Hydrogen in a narrow cone with a harmonic potential: hypervirial bounds

In atomic units, H = −½∇² − 1/r + 0.00125r² acts in the 3D continuum region r < 6, cos θ > √(3/5), with ψ = 0 at r = 6 and ψ = 0 on the cone. Use moments of the density to locate E, the lowest level with the angular factor 5cos³θ − 3cos θ, and its force on the wall at r = R = 6, meaning −∂E/∂R at fixed potential. Levels are counted within that sector.

Bounds, including intermediate ones, are rounded outwards (lower ones down, upper ones up), and the e at which the search starts is rounded down. Gaps come from the printed numbers.

With r = 6x and e = 72E, u = r × (radial function) obeys −u″ + Qu = eu, where Q = 12/x² − 12/x + (81/25)x². Let ∫u² dx = 1 and w = u′(1)². For g(0) = 0, the commutator with g∂ + ∂g gives ⟨Dg⟩ = g(1)w, where Dg = ½g‴ + 2(e − Q)g′ − Q′g. So
  g = x: w = 2e + 12⟨1/x⟩ − (324/25)⟨x²⟩
  g = x²: w = 4e⟨x⟩ − 24⟨1/x⟩ + 36 − (486/25)⟨x³⟩
  g = x³: w = 6e⟨x²⟩ − 45 + 60⟨x⟩ − (648/25)⟨x⁴⟩
  g = x⁴: w = 8e⟨x³⟩ − 60⟨x⟩ + 84⟨x²⟩ − (162/5)⟨x⁵⟩
  g = x⁵: w = 10e⟨x⁴⟩ − 66⟨x²⟩ + 108⟨x³⟩ − (972/25)⟨x⁶⟩
  g = x⁶: w = 12e⟨x⁵⟩ − 60⟨x³⟩ + 132⟨x⁴⟩ − (1134/25)⟨x⁷⟩
  g = x⁷: w = 14e⟨x⁶⟩ − 39⟨x⁴⟩ + 156⟨x⁵⟩ − (1296/25)⟨x⁸⟩
  g = x⁸: w = 16e⟨x⁷⟩ + 180⟨x⁶⟩ − (1458/25)⟨x⁹⟩
If Dg > 0 inside and g(1) ≤ 0, the two sides have opposite signs, so no level has that e. Dg is linear in e, so checking two energies excludes all between. The windows below are placed knowing the levels, from local-energy bounds.

The term 0.00125r² is at least 0. Removing the wall at r = 6 lowers every level, to the Coulomb level n = 3 + 1 = 4, so E ≥ −1²/(2·4²) = −0.03125. The search therefore starts at e = −3.

g = 4x − 9x² + 5x³ has g(1) = 0 and
  x·Dg = e(8x − 36x² + 30x³) + 264 − 549x + 300x² − (1296/25)x³ + (4374/25)x⁴ − (648/5)x⁵.
At e = −3 that is 264 − 573x + 408x² − (3546/25)x³ + (4374/25)x⁴ − (648/5)x⁵, whose coefficients of x^j(1 − x)^(5 − j) are 264, 747, 756, 7104/25, 3582/25, 63/25.
At e = 14 that is 264 − 437x − 204x² + (9204/25)x³ + (4374/25)x⁴ − (648/5)x⁵, which stays above 1 on 0 < x < 1, coming closest near x = 0.77.
This excludes −3 ≤ e ≤ 14.

g = 6x − 47x² + 157x³ − 250x⁴ + 185x⁵ − 51x⁶ has g(1) = 0 and
  x·Dg = e(12x − 188x² + 942x³ − 2000x⁴ + 1850x⁵ − 612x⁶) + 1200 − 8757x + 24420x² − (832194/25)x³ + (598842/25)x⁴ − (270036/25)x⁵ + 8100x⁶ − (35964/5)x⁷ + (57834/25)x⁸.
At e = 14 that is 1200 − 8589x + 21788x² − (502494/25)x³ − (101158/25)x⁴ + (377464/25)x⁵ − 468x⁶ − (35964/5)x⁷ + (57834/25)x⁸, which stays above 1 on 0 < x < 1, coming closest near x = 0.44.
At e = 25 that is 1200 − 8457x + 19720x² − (243444/25)x³ − (651158/25)x⁴ + (886214/25)x⁵ − 7200x⁶ − (35964/5)x⁷ + (57834/25)x⁸, which stays above 0.88 on 0 < x < 1, coming closest near x = 0.70.
This excludes 14 ≤ e ≤ 25.

g = 12x − 172x² + 1044x³ − 3382x⁴ + 6190x⁵ − 6378x⁶ + 3441x⁷ − 755x⁸ has g(1) = 0 and
  x·Dg = e(24x − 688x² + 6264x³ − 27056x⁴ + 61900x⁵ − 76536x⁶ + 48174x⁷ − 12080x⁸) + 4272 − 53172x + 265560x² − (17319588/25)x³ + (26363592/25)x⁴ − (25078887/25)x⁵ + (3231864/5)x⁶ − (1882836/5)x⁷ + (7232652/25)x⁸ − (4459536/25)x⁹ + (220158/5)x¹⁰.
At e = 46 that is 4272 − 52068x + 233912x² − (10115988/25)x³ − (4750808/25)x⁴ + (46106113/25)x⁵ − (14371416/5)x⁶ + (9197184/5)x⁷ − (6659348/25)x⁸ − (4459536/25)x⁹ + (220158/5)x¹⁰, which stays above 1.3 on 0 < x < 1, coming closest near x = 0.57.
At e = 57 that is 4272 − 51804x + 226344x² − (8393388/25)x³ − (12191208/25)x⁴ + (63128613/25)x⁵ − (18580896/5)x⁶ + (11846754/5)x⁷ − (9981348/25)x⁸ − (4459536/25)x⁹ + (220158/5)x¹⁰, which stays above 1.9 on 0 < x < 1, coming closest near x = 0.49.
This excludes 46 ≤ e ≤ 57.

Local-energy bounds show that the lowest level is the only one between e = 25 and 46, with the next Δ ≈ 55.4 higher. For each degree of g, linear programs extend chains of excluded windows inwards from those two values until the steps become small, each aimed part of the way to the known level and checked exactly. On what is left, any g with g(1) = 1 puts w between the extremes of Dg.
degree | new windows | e ≥ | e ≤ | gap/Δ | w ≥ | w ≤ | seconds
4 | 0 | 25 | 46 | 0.38 | 61 | 107 | 0.05
6 | 3 | 26 | 46 | 0.36 | 65 | 107 | 0.1
8 | 12 | 30.1 | 33.5 | 0.061 | 72.9 | 80.1 | 0.3
10 | 14 | 31.70 | 32.12 | 0.0076 | 76.30 | 77.19 | 0.5
12 | 13 | 31.824 | 31.857 | 6.0e-4 | 76.566 | 76.635 | 0.6
14 | 13 | 31.8446 | 31.8465 | 3.4e-5 | 76.6090 | 76.6128 | 0.7
The best of these give 0.442286 ≤ E ≤ 0.442313, and the force w/(2R³) = w/432 lies between 0.1773356 and 0.1773445.

The eigenfunction has e ≈ 31.85, ⟨1/x⟩ ≈ 1.574, ⟨x⟩ ≈ 0.6655 and ⟨x²⟩ ≈ 0.4602 (uncertified), so the first relation reads w ≈ 63.70 + 18.89 − 5.96 ≈ 76.6.